Bounds on the magnetization curve of the mixed-spin (1, 1/2) Heisenberg antiferromagnet on a modulated honeycomb lattice, J = (2/3, 2/3, 1/2, 1)

Spins 1 (A sites) and 1/2 (B sites) sit on an infinite honeycomb lattice with a periodic pattern of couplings. Its 2D cell has eight sites (A1 to A4, B1 to B4), and B2(−1,0) is B2 shifted by (−1,0) cells. Each cell's twelve bonds form four symmetry classes:
class 1, J₁ = 2/3: A1–A2, A3–A4 (making dimers)
class 2, J₂ = 2/3: B1–B2, B1–B2(−1,0), B3–B4, B3–B4(−1,0) (making chains)
class 3, J₃ = 1/2: A1–A2(1,0), A3–A4(1,0) (making dimers)
class 4, J₄ = 1: A1–B1, A2–B3, A3–B2, A4–B4(0,−1) (making dimers)
H = Σ J Sᵢ·Sⱼ − h Σ Sᶻᵢ counts each bond once, with ħ = 1. Bound the ground-state energy per site e at every h ≥ 0, and the field h* at which all spins become polarized.

Decimal bounds and ranges are rounded outwards (lower ends down, upper ends up). Gaps come from the rounded bounds.

Let c₁, c₂, c₃, c₄ be the mean of ⟨S·S⟩ over each class, and m that of ⟨Sᶻ⟩, which by site letter is m = (1/2)m(A) + (1/2)m(B). Then e = (1/6)c₁ + (1/3)c₂ + (1/8)c₃ + (1/2)c₄ − hm. A piece with total spin T has Tᶻ ≤ T, so any rising line under its levels, plotted against T, is an operator inequality in Tᶻ. Averaged over the piece's symmetry copies, it holds for these means in any state. S₁, S₂, … are a piece's spins as listed, and a sum of spins shares its letter with its quantum number.

The bond A1–A2 has levels −2, −1, 1 at T = 0, 1, 2, so c₁ ≥ max[−2, 2m(A) − 2, 4m(A) − 3].
The bond B1–B2 has levels −3/4, 1/4 at T = 0, 1, so c₂ ≥ max[−3/4, 2m(B) − 3/4].
The bond A1–A2(1,0) likewise gives c₃ ≥ max[−2, 2m(A) − 2, 4m(A) − 3].
The bond B1–A1 has levels −1, 1/2 at T = 1/2, 3/2, so c₄ ≥ max[−1, (3/2)m(A) + (3/2)m(B) − 7/4].
(a) On the two-arm star {A1, B1, A2}, K = S₂+S₃ and T = S₁+K give S₁·K = (1/2)T(T+1) − (1/2)K(K+1) − 1. Its lowest level for each T is −5/2, −1, 3/2 at T = 1/2, 3/2, 5/2, and Tᶻ averages to 2m(A) + m(B). So
  c₁ + c₄ ≥ max[−5/2, 3m(A) + (3/2)m(B) − 13/4, 5m(A) + (5/2)m(B) − 19/4].
(b) On the three-arm star {B1, B2, B2(−1,0), A1}, K = S₂+S₃+S₄ and T = S₁+K give S₁·K = (1/2)T(T+1) − (1/2)K(K+1) − 3/8. Its lowest level for each T is −1, −3/2, 1 at T = 1/2, 3/2, 5/2, and Tᶻ averages to m(A) + 3m(B). So
  2c₂ + c₄ ≥ max[−3/2, (5/2)m(A) + (15/2)m(B) − 21/4].
(c) The two-arm star {A1, B1, A2(1,0)} has the levels of (a), and Tᶻ averages to 2m(A) + m(B). So
  c₃ + c₄ ≥ max[−5/2, 3m(A) + (3/2)m(B) − 13/4, 5m(A) + (5/2)m(B) − 19/4].
(d) On the three-arm star {A1, B1, A2, A2(1,0)}, K = S₂+S₃+S₄ and T = S₁+K give S₁·K = (1/2)T(T+1) − (1/2)K(K+1) − 1. Its lowest level for each T is −5/2, −7/2, −1, 5/2 at T = 1/2, 3/2, 5/2, 7/2, and Tᶻ averages to 3m(A) + m(B). So
  c₁ + c₃ + c₄ ≥ max[−7/2, (15/2)m(A) + (5/2)m(B) − 29/4, (21/2)m(A) + (7/2)m(B) − 39/4].

Minimizing e under these, with c₁ ≤ 1, c₂ ≤ 1/4, c₃ ≤ 1, c₄ ≤ 1/2, |m(A)| ≤ 1 and |m(B)| ≤ 1/2, gives a broken line:
h | optimal c₁, c₂, c₃, c₄ | optimal m(A), m(B) | e ≥
0 to 1/4 | −3/2, −1/4, −1, −1 | 1/8, 1/4 | −23/24 − (3/16)h
1/4 to 7/4 | −5/4, −1/4, −5/4, −1 | 5/24, 1/4 | −91/96 − (11/48)h
7/4 to 141/64 | −9/8, −1/4, −9/8, −1 | 1/4, 1/4 | −175/192 − (1/4)h
141/64 to 17/6 | −3/5, −97/220, −3/5, −34/55 | 3/5, 17/110 | −833/1320 − (83/220)h
17/6 to 79/24 | −3/5, −3/20, −3/5, −2/5 | 3/5, 3/10 | −17/40 − (9/20)h
79/24 to 85/24 | −3/4, 1/4, −3/4, −1/4 | 1/2, 1/2 | −25/96 − (1/2)h
above 85/24 | 1, 1/4, 1, 1/2 | 1, 1/2 | 5/8 − (3/4)h
As e is concave in h, and its slope is at least −3/4, only the corners need proof, each by a positive combination of the inequalities. For example:
  h = 0: e = (1/6)c₄ + (1/24)(c₁ + c₄) + (1/6)(2c₂ + c₄) + (1/8)(c₁ + c₃ + c₄) ≥ −1/6 − 5/48 − 1/4 − 7/16 = −23/24
  h = 141/64: e = (7/32)(c₂ − 2m(B)) + (29/384)(2c₄ − 3m(A) − 3m(B)) + (1/12)(2c₁ + 2c₄ − 6m(A) − 3m(B)) + (11/192)(2c₂ + c₄) + (1/16)(2c₃ + 2c₄ − 6m(A) − 3m(B)) ≥ −21/128 − 203/768 − 13/24 − 11/128 − 13/32 = −1123/768
  h = 85/24: e = (1/16)(−m(B)) + (1/3)(c₂ − 2m(B)) + (5/48)(2c₄ − 3m(A) − 3m(B)) + (1/12)(2c₁ + 2c₄ − 10m(A) − 5m(B)) + (1/16)(2c₃ + 2c₄ − 10m(A) − 5m(B)) ≥ −1/32 − 1/4 − 35/96 − 19/24 − 19/32 = −65/32

Trial states give upper bounds. In the cone state the spins have azimuth 0° at A1, 180° at A2, 180° at A3, 0° at A4, 180° at B1, 0° at B2, 0° at B3, 180° at B4 in every cell, and one polar angle θ. So e ≤ −(5/8) sin²θ + (5/8) cos²θ − (3/4)h cos θ, which is least at cos θ = (3/10)h, up to 1.
State 1 has A1, A4, B2 and B3 down and the rest up: c₁ = −1, c₂ = −1/4, c₃ = −1, c₄ = −1/2 and m = 0, so e ≤ −5/8.
State 2 has all spins up: c₁ = 1, c₂ = 1/4, c₃ = 1, c₄ = 1/2 and m = 3/4, so e ≤ 5/8 − (3/4)h.

The pieces are added one at a time below. Gaps are relative to 0.625, the size of the trial energy at h = 0. The last column is what the inequalities allow once e is at most the trial energy, before that is rounded.
h | e ≥ from bonds | with (a) | with (b) | with (c) | with (d) | e ≤ | gap | m over its saturated value
0 | −1.334 | −1.250 | −1.084 | −1.021 | −0.959 | −0.625 (state 1) | 53% | ≤ 0.51
1 | −1.334 | −1.313 | −1.240 | −1.209 | −1.178 | −0.737 (cone) | 71% | ≤ 0.68
2 | −1.542 | −1.500 | −1.459 | −1.412 | −1.412 | −1.075 (cone) | 54% | 0.07 to 0.83
3 | −1.834 | −1.792 | −1.792 | −1.775 | −1.775 | −1.637 (cone) | 22% | 0.30 to 0.97

Above h = 85/24 the lower bound equals the polarized state's energy, so h* ≤ 85/24. The cone is lower than that state up to h = 10/3. So 3.333 ≤ h* ≤ 3.542.